Handy–Bessis bounds for the potential −r³ + r⁶ (three dimensions, ℓ = 0)

A particle in three dimensions has H = ½p² + V(r), with V = −r³ + r⁶ and ħ = m = 1. Its angular momentum is ℓ = 0. Bound the lowest level of this sector, E₀.

Bounds, including derived ones, are rounded outwards (lower ones down, upper ones up). Widths and widening factors come from the printed numbers.

The reduced radial function u obeys −0.5u″ + Uu = Eu, with U = V, and vanishes at the origin like r. The lowest state has no node, so μₜ = ∫rᵗ Gu dr, with G = r, are the moments of a positive measure. For a test function Gh, (H − E)Gh = GR with
  R = −0.5h″ − r⁻¹h′ + (r⁶ − r³ − E)h.
At E = E₀, ∫GRu dr = 0. Taking h = rᵗ gives
  μₜ₊₆ − μₜ₊₃ − Eμₜ − 0.5t(t + 1)μₜ₋₂ = 0
With μ₀ = 1, in terms of E, μ₁, μ₋₁, μ₂, μ₃, μ₄ and μ₅,
  μ₆ = E + μ₃
  μ₇ = Eμ₁ + μ₋₁ + μ₄
  μ₈ = 3 + Eμ₂ + μ₅
  μ₉ = E + 6μ₁ + μ₃ + Eμ₃

Their Hankel matrix must be positive, also when weighted by r⁻¹. For instance,
  μ₄μ₆ − μ₅² = Eμ₄ + μ₃μ₄ − μ₅² ≥ 0
  μ₅μ₇ − μ₆² = −E² − 2Eμ₃ + Eμ₁μ₅ − μ₃² + μ₄μ₅ + μ₅μ₋₁ ≥ 0
Where that fails, some h has R > 0, which the integral above forbids at E₀. At E = 0.5,
  h = r² − 5r + 7
  h′ = 2r − 5
  h″ = 2
  R = r⁸ − 5r⁷ + 7r⁶ − r⁵ + 5r⁴ − 7r³ − 0.5r² + 2.5r − 6.5 + 5r⁻¹
R is positive for r > 0, with minimum 0.25 at r ≈ 0.905. As h > 0 too, the local energy E + R/h exceeds E, and E₀ > 0.5 (Barta).
At E = 2.8,
  h = r⁴ − 6r³ + 11r² − 4.2r − 3.3
  h′ = 4r³ − 18r² + 22r − 4.2
  h″ = 12r² − 36r + 22
  R = r¹⁰ − 6r⁹ + 11r⁸ − 5.2r⁷ + 2.7r⁶ − 11r⁵ + 1.4r⁴ + 20.1r³ − 40.8r² + 47.76r − 23.76 + 4.2r⁻¹
R is positive for r > 0, with minimum 0.19 at r ≈ 1.33. Here h changes sign at r ≈ 1.52. Kept only where h < 0, so that hR < 0, the test function is a trial state of energy below E, so E₀ < 2.8.
The table has the best bounds found as more moments are used, each with an exactly checked h. Diagonalization guides the search for E. The interval's width is relative to the first excitation energy in this sector, E₁ − E₀ ≈ 5.81.

moments up to | matrix size | E₀ | width | seconds
r⁶ | 4 | ≥ −0.3 | — | 0.05
r⁸ | 5 | ≥ 0.9 | — | 0.07
r¹⁰ | 6 | [1.67, 2.6] | 0.16 | 0.09
r¹² | 7 | [1.78, 2.06] | 0.048 | 0.09
r¹⁴ | 8 | [1.951, 2.03] | 0.014 | 0.1
r¹⁶ | 9 | [1.952, 1.9722] | 0.0035 | 0.1
r²⁰ | 11 | [1.9676, 1.96867] | 1.8×10⁻⁴ | 0.2
r²⁴ | 13 | [1.968342, 1.968396] | 9.3×10⁻⁶ | 0.3
r²⁸ | 15 | [1.9683667, 1.9683698] | 5.3×10⁻⁷ | 0.5
r³² | 17 | [1.96836761, 1.96836777] | 2.8×10⁻⁸ | 0.7

With moments up to r¹²: leaving out the matrix weighted by r⁻¹ widens the interval to [1.65, 3.3], by a factor of 5.9. Any positive factor may multiply both the measure and the test function, which changes the recursion. With moments up to r¹², and factors scaled to the diagonalized state's size:

factor | E₀ | width
exp(−0.8r) | [1.75, 2.05] | 0.052
exp(−2r) | [1.85, 2.26] | 0.071
exp(−5r) | [1.4, 2.15] | 0.13
exp(−0.4r²) | [1.84, 2.03] | 0.033
exp(−r²) | [1.941, 2.10] | 0.027
exp(−3r²) | [1.91, 2.42] | 0.088

With the factor exp(−r²),
  R = −0.5h″ + (2r − r⁻¹)h′ + (r⁶ − r³ − 2r² + 3 − E)h
  μₜ₊₆ − μₜ₊₃ − 2μₜ₊₂ + [(2t + 3) − E]μₜ − 0.5t(t + 1)μₜ₋₂ = 0
At E = 1.93,
  h = r⁶ − 4r⁵ + 5.6r⁴ − 4.3r³ + 2.4r² − 0.46r + 1.6
  h′ = 6r⁵ − 20r⁴ + 22.4r³ − 12.9r² + 4.8r − 0.46
  h″ = 30r⁴ − 80r³ + 67.2r² − 25.8r + 4.8
  R = r¹² − 4r¹¹ + 5.6r¹⁰ − 5.3r⁹ + 4.4r⁸ + 1.94r⁷ + 7.77r⁶ − 38.08r⁵ + 25.452r⁴ + 28.919r³ − 47.032r² + 24.3878r − 5.488 + 0.46r⁻¹
R is positive for r > 0, with minimum 0.0052 at r ≈ 1.12. Also h > 0, so E₀ > 1.93.
At E = 2.15,
  h = r⁶ − 20r⁵ + 200r⁴ − 200r³ + 10r² − 22r − 290
  h′ = 6r⁵ − 100r⁴ + 800r³ − 600r² + 20r − 22
  h″ = 30r⁴ − 400r³ + 2400r² − 1200r + 20
  R = r¹² − 20r¹¹ + 200r¹⁰ − 201r⁹ + 28r⁸ − 182r⁷ − 477.15r⁶ + 173r⁵ + 1751r⁴ − 736r³ − 1371.5r² + 1137.3r − 276.5 + 22r⁻¹
R is positive for r > 0, with minimum 1.1 at r ≈ 1.31. Here h changes sign at r ≈ 1.60, so E₀ < 2.15.

moments up to | E₀ with this factor | width | seconds
r⁶ | ≥ 0.9 | — | 0.04
r⁸ | [1.2, 2.9] | 0.29 | 0.07
r¹⁰ | [1.60, 2.17] | 0.098 | 0.08
r¹² | [1.941, 2.10] | 0.027 | 0.1
r¹⁴ | [1.942, 1.979] | 0.0064 | 0.1
r¹⁶ | [1.9643, 1.9721] | 0.0013 | 0.2
r²⁰ | [1.96802, 1.96845] | 7.4×10⁻⁵ | 0.3
r²⁴ | [1.968355, 1.968374] | 3.3×10⁻⁶ | 0.3
r²⁸ | [1.96836740, 1.9683683] | 1.5×10⁻⁷ | 0.5

Together, these bounds put E₀ in [1.96836761, 1.96836777].

Let E* be the lowest level for ℓ = 1. With test functions r² exp(−r²) h,
  R = −0.5h″ + (2r − 2r⁻¹)h′ + (r⁶ − r³ − 2r² + 5 − E)h
  μₜ₊₆ − μₜ₊₃ − 2μₜ₊₂ + [(2t + 5) − E]μₜ − 0.5t(t + 3)μₜ₋₂ = 0
  μ₆ = −5 + E + 2μ₂ + μ₃
  μ₇ = −7μ₁ + Eμ₁ + 2μ₋₁ + 2μ₃ + μ₄
  μ₈ = 5 − 9μ₂ + Eμ₂ + 2μ₄ + μ₅
At E = 3.8,
  h = r⁴ − 4.5r³ + 6.4r² − 3.76r + 2.04
  h′ = 4r³ − 13.5r² + 12.8r − 3.76
  h″ = 12r² − 27r + 12.8
  R = r¹⁰ − 4.5r⁹ + 6.4r⁸ − 4.76r⁷ + 4.54r⁶ + 2.6r⁵ + 0.16r⁴ − 26.92r³ + 15.2r² + 28.468r − 29.552 + 7.52r⁻¹
R is positive for r > 0, with minimum 0.026 at r ≈ 1.16. Also h > 0, so E* > 3.8.
At E = 4.23,
  h = r⁶ − 7.4r⁵ + 20r⁴ − 24.5r³ + 15.5r² − 5.4r − 1.7
  h′ = 6r⁵ − 37r⁴ + 80r³ − 73.5r² + 31r − 5.4
  h″ = 30r⁴ − 148r³ + 240r² − 147r + 31
  R = r¹² − 7.4r¹¹ + 20r¹⁰ − 25.5r⁹ + 20.9r⁸ − 10.6r⁷ − 4.43r⁶ − 46.198r⁵ + 122.8r⁴ − 5.365r³ − 202.665r² + 205.542r − 78.809 + 10.8r⁻¹
R is positive for r > 0, with minimum 0.015 at r ≈ 1.43. Here h changes sign at r ≈ 1.79, so E* < 4.23.
Moments up to r²⁸ put E* in [4.0929713, 4.09297220], and E* − E₀ in [2.12460353, 2.12460459].